Lower bounds from smaller clusters, for d K⁺ μ⁻ μ⁻

Four point charges move in continuous three-dimensional space, with H = Σ pᵢ²/2mᵢ + Σᵢ<ⱼ qᵢqⱼ/rᵢⱼ and ħ = 1. Particles 1 to 4 are d, K⁺, μ⁻, μ⁻, with charges +1, +1, −1, −1 and masses 17.75, 4.672, 1, 1 in muon masses, so that energies are in muonic hartree. Only Coulomb forces act, and nothing decays. E is the bottom of the spectrum, at zero total momentum, with identical particles symmetric in space. Labels such as 13 name groups of particles. Bound E by splitting H.

Bounds are rounded outwards (lower ones down, upper ones up), with the hydrogen molecules' inverse masses and each ν in the sums over pairs rounded down. Gaps, and percentages of them, come from the printed numbers.

If H is split into pieces, E is at least the sum of their ground energies. An attraction −g/r with kinetic energy νk²/2, where the momentum k is conjugate to the separation, has the ground energy −g²/(2ν). An isolated pair has ν = 1/mᵢ + 1/mⱼ:
attracting pairs | g | ν | energy alone
13, 14 | 1 | 1/17.75 + 1 | −0.4733
23, 24 | 1 | 1/4.672 + 1 | −0.4118

Drop the repulsions (12, 34) and divide each particle's kinetic energy equally among its attractions. Rounded down, the pairs get ν₁₃ = ν₁₄ = 0.5281; ν₂₃ = ν₂₄ = 0.6070, so E ≥ −½[2 × 1/0.5281 + 2 × 1/0.6070] ≥ −3.5411. Better, particle 1 gives 0.5 to 13 and 0.5 to 14; 2 gives 0.5 to 23 and 0.5 to 24; 3 gives 0.54 to 13 and 0.46 to 23; 4 gives 0.54 to 14 and 0.46 to 24. Then ν₁₃ = ν₁₄ = 0.5681; ν₂₃ = ν₂₄ = 0.5670, and E ≥ −½[2 × 1/0.5681 + 2 × 1/0.5670] ≥ −3.5240.

At zero total momentum p₁ can be eliminated, and any combination Σcₙpₙ with cⱼ − cᵢ = 1 (and c₁ = 0) is conjugate to the separation of i and j. A semidefinite program picks
k₁₃ = 0.25p₂ + p₃ + 0.119p₄, ν₁₃ = 0.708
k₁₄ = 0.25p₂ + 0.119p₃ + p₄, ν₁₄ = 0.708
k₂₃ = −0.346p₂ + 0.654p₃ − 0.114p₄, ν₂₃ = 0.759
k₂₄ = −0.346p₂ − 0.114p₃ + 0.654p₄, ν₂₄ = 0.759
To three decimals, Σνk² is 0.27p₂² + 1.053p₃² + 1.053p₄² + 0.113p₂·p₃ + 0.113p₂·p₄ + 0.111p₃·p₄, and twice the kinetic energy is 0.27p₂² + 1.056p₃² + 1.056p₄² + 0.113p₂·p₃ + 0.113p₂·p₄ + 0.113p₃·p₄. Unrounded, the latter minus the former is positive semidefinite. So E ≥ −½[2 × 1/0.708 + 2 × 1/0.759] ≥ −2.7300.

A triple can also keep part of a repulsion. Each takes a positive part of the kinetic form, which fixes its three ν (rounded here, with their shares of the isolated values; the rest of each is spent in triples that lack that pair). Its energy is at least inf (hφ)/φ for its Hamiltonian h and any φ > 0 (Barta). Here log φ is a polynomial of 255 terms in compactified distances, and Bernstein expansions verify the infimum. With optimized shares:
134: potential −0.47/r₁₃ − 0.47/r₁₄ + 0.51/r₃₄, with ν₁₃ = 0.3731 (35%), ν₁₄ = 0.3731 (35%), ν₃₄ = 0.3459 (17%). Its pair 13 alone would have −0.2960, and the triple is above −0.29958.
234: potential −0.43/r₂₃ − 0.43/r₂₄ + 0.49/r₃₄, with ν₂₃ = 0.3819 (31%), ν₂₄ = 0.3819 (31%), ν₃₄ = 0.0796 (4.0%). Its pair 23 alone would have −0.2421, and the triple is above −0.24488.
123 (and likewise 124): potential −0.53/r₁₃ − 0.57/r₂₃ + 0.5/r₁₂, with ν₁₃ = 0.6073 (57%), ν₂₃ = 0.6850 (56%), ν₁₂ = 0.0111 (4.1%). Its pair 23 alone would have −0.2372, and the triple is above −0.29589.
So E ≥ −0.29958 − 0.24488 − 2 × 0.29589 ≥ −1.1363.

Alternatively, keep all six forces. At each distance R of its nuclei, a hydrogen molecule's electrons lie above the clamped curve W(R), which includes 1/R and is bounded below separately. Let −ε(s) be the resulting lower bound on the nuclear motion sk²/2 + W, so that ε(0) = 1.1746. Let 3 and 4 play the molecule's electrons, with an inverse mass of at least a = 1, and keep only the relative motion of 1 and 2, whose inverse masses, rounded down, add up to ν = 0.27033. Scaling gives s = ν/a ≥ 0.27, and E ≥ −ε/a = −1.0473/1 ≥ −1.0473. Better, give a share θ of the whole potential to this molecule, with a = 0.9983, and the rest to a second, of opposite charges, in which 1 and 2 play the electrons, with inverse mass b = 0.05633. What is left lets the nuclei vibrate with s = (0.27033 − 2b)/a ≥ 0.15 and (2 − 2a)/b ≥ 0.06. So E ≥ −1.0734θ²/a − 1.1066(1 − θ)²/b, whose maximum, near θ = 0.948, is at least −1.0195.

From above, 200 correlated Gaussians give E ≤ −0.9474, in ball arithmetic. Relative to that energy:
pieces | E ≥ | gap | seconds
pairs, equal shares | −3.5411 | 274% | –
pairs, tuned shares | −3.5240 | 272% | –
pairs, mixed momenta | −2.7300 | 188% | 0.02
triples | −1.1363 | 20% | 56
one hydrogen molecule | −1.0473 | 11% | –
two hydrogen molecules | −1.0195 | 7.6% | –
Thus −1.0195 ≤ E ≤ −0.9474, from the row for two hydrogen molecules. Triples close 89% of the gap that pairs leave.

The rest is uncertified. The triples' own trial energies add up to −1.1282, so up to about 4.3% of their gap comes from bounding them, and the rest from the splitting. With the repulsions dropped, the best triples would give about −2.60. In the Gaussian state the repulsion is 0.484 (12) and 0.439 (34), or 52% of the pairs' gap of 1.7826. Each triple's mean in that state exceeds its bound. The last column is the loss, relative to |E|, of the best splitting without that triple and its copies.
triple | mean | excess, over all copies | loss without it
134 | −0.23461 | 0.06497 | 18%
234 | −0.17609 | 0.06879 | 16%
123 (×2) | −0.26840 | 0.05498 | 83%

The relaxations' optimal ⟨1/r⟩, beside the Gaussian state's:
pairs | coupling | pairs' optimum | triples' optimum | Gaussians
12 | +1 | dropped | 0.44 | 0.484
13, 14 | −1 | 1.41 | 0.77 | 0.744
23, 24 | −1 | 1.32 | 0.71 | 0.665
34 | +1 | dropped | 0.26 | 0.439